The vorticity at which a superconducting disc nucleates in a non-uniform field

The linearized Ginzburg–Landau operator H = (−i∇ − A)² acts on the continuum disc r < 1, with ∂ψ/∂r = −2ψ at r = 1. The field is B = 8 − 16r², so A_φ = 4r − 4r³. Which angular factor e^(imφ) has the lowest level E, and what is E?

Bounds are rounded outwards (lower ones down, upper ones up). Gaps come from the printed numbers.

The enclosed flux is Φ = 4r² − 4r⁴ quanta, and sector m has the potential (m − Φ)²/r². Since 0 ≤ Φ ≤ 1, any m < 0 or m > 1 has a higher potential everywhere than the nearer of those two, and can't be lowest. Put x = r² and write the radial function as r^|m| f(x). For f > 0 obeying the boundary conditions, a sector's lowest level lies within the range of Hf/f (Barta). When its numerator and denominator are expanded in x^j(1 − x)^(n − j), with n the larger degree, Hf/f is a weighted mean of the ratios of their coefficients. Numerical solutions suggest separating the sectors at 4.7.

m = 0: Hf = −4x f″ − 4f′ + (16x − 32x² + 16x³)f, with f′(1) = −f(1).
  f = 7 − 7x + 7x² − 6x³ + 2x⁴, f′ = −7 + 14x − 18x² + 8x³,
  Hf/f = (28 − 120x² + 320x³ − 432x⁴ + 336x⁵ − 160x⁶ + 32x⁷)/(7 − 7x + 7x² − 6x³ + 2x⁴).
The ratios are 28/7 ≈ 4.00, 196/42 ≈ 4.67, 468/112 ≈ 4.18, 700/169 ≈ 4.14, 628/153 ≈ 4.10, 348/82 ≈ 4.24, 92/24 ≈ 3.83, 4/3 ≈ 1.33, all below 4.7.

m = 1: Hf = −4x f″ − 8f′ − (8 − 24x + 32x² − 16x³)f, with f′(1) = −(3/2)f(1).
  f = 25 − 41x + 45x² − 38x³ + 19x⁴ − 4x⁵, f′ = −41 + 90x − 114x² + 76x³ − 20x⁴,
  Hf/f = (128 − 152x − 320x² + 1576x³ − 2680x⁴ + 2424x⁵ − 1312x⁶ + 432x⁷ − 64x⁸)/(25 − 41x + 45x² − 38x³ + 19x⁴ − 4x⁵).
The ratios are 128/25 ≈ 5.12, 872/159 ≈ 5.48, 2200/458 ≈ 4.80, 3632/771 ≈ 4.71, 4040/819 ≈ 4.93, 2912/557 ≈ 5.23, 1232/236 ≈ 5.22, 280/57 ≈ 4.91, 32/6 ≈ 5.33, all above 4.7.

So the ground state has m = 0. Polynomials fitted to flatten Hf/f about the numerical energies, checked exactly, for it and for m = 1, which lies about 1.02 higher:
degree | E ≥ | E ≤ | m = 1 level ≥ | ≤ | E's gap/splitting | seconds
3 | 3.0 | 4.7 | 3.3 | 6.0 | 1.7 | 0.01
4 | 3.89 | 4.15 | 4.67 | 5.38 | 0.25 | 0.01
6 | 4.032 | 4.046 | 5.048 | 5.075 | 0.014 | 0.02
8 | 4.03908 | 4.03935 | 5.06157 | 5.06230 | 2.6e-4 | 0.02
11 | 4.03921946 | 4.03922030 | 5.0619354 | 5.0619372 | 8.2e-7 | 0.05

The candidate sectors' lowest levels are about 4.039 (m = 0) and 5.062 (m = 1).

The lowest sector as B is scaled:
factor | m | lower | upper
0.3 | 0 | 2.6924 | 2.6925
0.55 | 0 | 3.0086 | 3.0087
0.85 | 0 | 3.6305 | 3.6306
1 | 0 | 4.0392 | 4.0393
1.1 | 0 | 4.3473 | 4.3474